The saturation field of the Hubbard model on the sawtooth chain

Spin-½ electrons move on an infinite one-dimensional lattice with sites A and B in each cell. Each cell's bonds, with the far end's cell offset in brackets, are of two types:
  α (base): A–A(1), with t = 1
  β (teeth): A–B, B–A(1), with t = 1.5
Coordination numbers are 4 for A, and 2 for B.

  H = −Σ_bonds t T_ij + Σ_sites U d_i,

with T_ij = Σ_σ (c†_iσ c_jσ + h.c.), n_i = n_i↑ + n_i↓ and d_i = n_i↑ n_i↓. Here U = 4. There is n = 1 electron per site. A field adds −ω times the total Sᶻ. What is the least ω = ω_c at which the state with all spins up is a ground state?

Bounds are rounded outwards (lower ones down, upper ones up), and Lanczos's values of Δ up. Percentages come from the printed bounds.

A lower bound on ω_c. The polarized state cannot hop, and is an eigenstate of H with energy 0 per site. If one flipped spin changes H by Δ, a dilute gas of them wins for ω < −Δ. Apply S⁻_A − S⁻_B, summed over the cells R with phase exp(ikR) at k = 0. Lanczos's recursion from this state has the diagonal elements 0, 4, 4, 4, 4 and squared couplings 18, 11, 101/11, 13999/1111. Two vectors give Δ = 2 − √(4 + 18) ≤ −2.6904, and further ones −3.1841, −3.2917 and −3.3323.
A larger basis has every configuration, up to translation, that H reaches in a few steps from a flip within one site. With 96 of them, the lowest Δ is about −3.346 at k = 0, −3.345 at π/6, −3.343 at π/3, −3.338 at π/2, −3.330 at 2π/3, −3.320 at 5π/6 and −3.315 at π. At k = 0 the proved bounds are:
steps | configurations | ω_c is at least
1 | 8 | 2.9321
2 | 16 | 3.3047
3 | 24 | 3.3397
4 | 32 | 3.3447
6 | 48 | 3.3455
Going on to 96 configurations adds nothing at this precision.
The flip can also fall apart. A hole at k = 0 changes H by at most −2.1622, and a distant down electron at k = 0 by at most −0.1622, so ω_c ≥ 2.3244, which is no better.

An upper bound. Spread the terms of one cell of H − ωSᶻ − μ Σ n_i over equivalent places in a cluster operator h, or in several (I, II, …). The whole is then a positive sum of symmetric copies of these, so if all spins up is lowest in each, it is an exact ground state. The table has the least ω for which this was proved, with each type of term's total shared equally and with the shares optimized. In equal sharing, each of several clusters counts once for every symmetric copy that it has per cell. Sites are named by position, so B1 is site B of cell 1.
row | sites | bonds | equal weights | optimized | excess over 3.3455 | seconds
(a) | A0 B0; A0 A1 | 1β; 1α | 6.718 | 6.486 | 94% | <0.1
(b) | A0 B0 A1 | 1α 2β | 4.088 | 4.088 | 22% | <0.1
(c) | A0 B0 A1 B1 | 1α 3β | 4.865 | 4.035 | 21% | 0.2
(d) | A0 B0 A1 B1 A2 | 2α 4β | 4.656 | 3.651 | 9.1% | 0.3
(e) | A0 B0 A1 B1 A2 B2 | 2α 5β | 4.614 | 3.633 | 8.6% | 1
(f) | A0 B0 A1 B1 A2 B2 A3 | 3α 6β | 4.394 | 3.487 | 4.2% | 3

Row (a), with sites numbered from 1 as listed, has bonds β 12 in I and α 12 in II. At ω = 6.49 and μ = 2.315, take
  h on I = −3 T_12 + 0.426 d_1 + 4 d_2 − 0.528 n_1 − 2.315 n_2 − 3.893 Sᶻ_1 − 6.49 Sᶻ_2.
  h on II = −T_12 + 3.574(d_1 + d_2)/2 − 1.787(n_1 + n_2)/2 − 2.597(Sᶻ_1 + Sᶻ_2)/2.
All spins up has −8.0345 and −3.0855. With Sᶻ lower by ½, 1, 3/2, … the lowest levels exceed that by about 0.01, 0.003, 5.57, 10.38 on I; 0.54, 0.001, 1.84, 2.60 on II. So ω_c ≤ 6.49. The table's 6.486 has a separate certificate, not shown, with less rounded coefficients.

Row (b) has bonds α 13, β 12 23. At ω = 4.09 and μ = 1.079, take
  h = −T_13 − 3(T_12 + T_23)/2 + 4(d_1 + d_3)/2 + 4 d_2 − 1.079(n_1 + n_3)/2 − 1.079 n_2 − 4.09(Sᶻ_1 + Sᶻ_3)/2 − 4.09 Sᶻ_2.
All spins up has −6.248. The levels exceed that by about 0.48, 0.002, 0.003, 1.89, 5.71, 8.18. So ω_c ≤ 4.09. The table's 4.088 has a separate certificate.

Row (c) has bonds α 13, β 12 23 34. At ω = 4.04 and μ = 1.169, take
  h = −T_13 − 1.413 T_12 − 1.433 T_23 − 0.154 T_34 + 1.697 d_1 + 2.303 d_3 + 3.986 d_2 + 0.014 d_4 − 0.456 n_1 − 0.713 n_3 − 1.027 n_2 − 0.142 n_4 − 1.99 Sᶻ_1 − 2.05 Sᶻ_3 − 3.736 Sᶻ_2 − 0.304 Sᶻ_4.
All spins up has −6.378. The levels exceed that by about 0.002, 0.003, 0.004, 0.03, 0.36, 2.22, 5.81, 8.08. So ω_c ≤ 4.04. The table's 4.035 has a separate certificate.

Row (d) has bonds α 13 35, β 12 23 34 45. At ω = 3.66 and μ = 1.135, take
  h = −(T_13 + T_35)/2 − 1.429(T_12 + T_45)/2 − 1.571(T_23 + T_34)/2 + 0.993(d_1 + d_5)/2 + 3.007 d_3 + 4(d_2 + d_4)/2 − 0.172(n_1 + n_5)/2 − 0.963 n_3 − 1.135(n_2 + n_4)/2 − 1.858(Sᶻ_1 + Sᶻ_5)/2 − 1.802 Sᶻ_3 − 3.66(Sᶻ_2 + Sᶻ_4)/2.
All spins up has −5.93. The levels exceed that by about 0.14, 0.003, 0.005, 0.08, 0.15, 1.40, 2.64, 3.91, 6.03, 7.32. So ω_c ≤ 3.66. The table's 3.651 has a separate certificate.

Row (f) is best, and equal weights reach only 4.088. Result: 3.3455 ≤ ω_c ≤ 3.487. So no larger complex can lie more than 0.1415 per flip below the best of the trial states. The upper bound comes from row (f), by a separate certificate that is not shown.